Gap of a frustration-free condensate with 3 modes

N bosons with annihilators a, b, c have the Hamiltonian H/N, where H = B₁†B₁ + B₂†B₂ + B₃†B₃ + B₄†B₄ + B₅†B₅ and
B₁ = a² − ac
B₂ = ab − c²
B₃ = ac − b²
B₄ = ac − bc
B₅ = b² − c²
Bound the least nonzero level Δ as N → ∞.

All bounds are rounded outwards (lower ones down, upper ones up). The percentage width comes from the printed bounds.

H is a sum of positive terms hᵢⱼ, one for each pair of particles. On monomials in the creation operators it acts by differentiation, and is an integer matrix. Two particles: H = [[2,0,−1,0,0,0], [0,1,0,0,0,−2], [−2,0,3,−2,−1,0], [0,0,−1,4,0,−2], [0,0,−1,0,1,0], [0,−1,0,−2,0,4]] on a²,ab,ac,b²,bc,c². So a pair term has norm at most 6.532.

Upper bounds. A condensate φ on which every B vanishes has zero energy. Move one boson to an eigenvector of the weighted sum of ∇B∇Bᵀ/|φ|². That state is an eigenstate of H/N up to an error of order 1/√N, so each nonzero eigenvalue x is at least Δ. For example, by amplitudes a:b:c,
1:1:1 has [[4,−2,−2], [−2,10,−8], [−2,−8,10]]/3, x(x − 2)(x − 6) = 0, so Δ ≤ 2.

Lower bounds. H² sums products of pair terms that coincide (≥ 0), share one particle (T) or are disjoint (R ≥ 0). If T + tR ≥ κH for n particles and some fixed t, averaging over the n-subsets of N particles gives T + tR(n − 3)/(N − 3) ≥ κH(N − 2)/(n − 2). For large N the left side is at most H², so Δ ≥ κ/(n − 2). For n = 3, κ is the least generalized eigenvalue away from the zero mode. On the class of connected states on which H acts:
a³,a²b,a²c,ab²,abc,ac²,b³,b²c,bc²,c³: H = [[6,0,−2,0,0,0,0,0,0,0], [0,4,0,0,−1,−2,0,0,0,0], [−6,0,8,−2,−1,−2,0,0,0,0], [0,0,−2,6,0,−2,0,0,−2,0], [0,−2,−2,0,5,0,−6,−2,0,−6], [0,−2,−2,−2,0,10,0,−2,−2,0], [0,0,0,0,−1,0,12,0,−2,0], [0,0,0,0,−1,−2,0,6,0,−6], [0,0,0,−2,0,−2,−6,0,6,0], [0,0,0,0,−1,0,0,−2,0,12]], T = [[30,0,−18,2,1,4,0,0,0,0], [0,10,6,0,−4,−18,0,4,4,6], [−54,6,52,−10,−9,−26,6,4,6,6], [6,0,−10,20,1,−8,0,4,−10,0], [6,−8,−18,2,24,12,−60,−6,8,−60], [12,−18,−26,−8,6,70,12,−18,−20,0], [0,0,2,0,−10,4,96,0,−20,6], [0,4,4,4,−3,−18,0,28,2,−54], [0,4,6,−10,4,−20,−60,2,30,0], [0,2,2,0,−10,0,6,−18,0,96]], κ = 0.5458
So Δ ≥ 0.545.

Lower bounds on Δ as n grows. Knabe's version uses only the n-particle gap ε and the pair term's norm, and the other columns are κ/(n − 2):
n | largest matrix | gap ε of H ≥ | Knabe (ε − 6.532)/(n − 2) | t = 0 | t = 1 | t = 100 | seconds
3 | 10 | 2.603 | none | 0.545 | 0.545 | 0.545 | 0.02
4 | 15 | 5.757 | none | 1.08 | 1.83 | 1.9941 | 0.02
5 | 21 | 7.818 | 0.428 | 1.54 | 1.88 | 1.9974 | 0.03
7 | 36 | 11.83 | 1.0596 | 1.83 | 1.930 | 1.9987 | 0.03
10 | 66 | 17.84 | 1.4135 | 1.85 | 1.954 | 1.99928 | 0.04
15 | 136 | 27.84 | 1.63 | 1.86 | 1.971 | 1.99958 | 0.09
25 | 351 | 47.84 | 1.796 | 1.87 | 1.983 | 1.99975 | 0.7

So 1.99975 ≤ Δ ≤ 2, a width of 0.013% of the upper bound. A worst state (uncertified) at n = 25, t = 100 has mean composition 34:33:33%, against 33:33:33% (100% in all before rounding) for the best condensate above.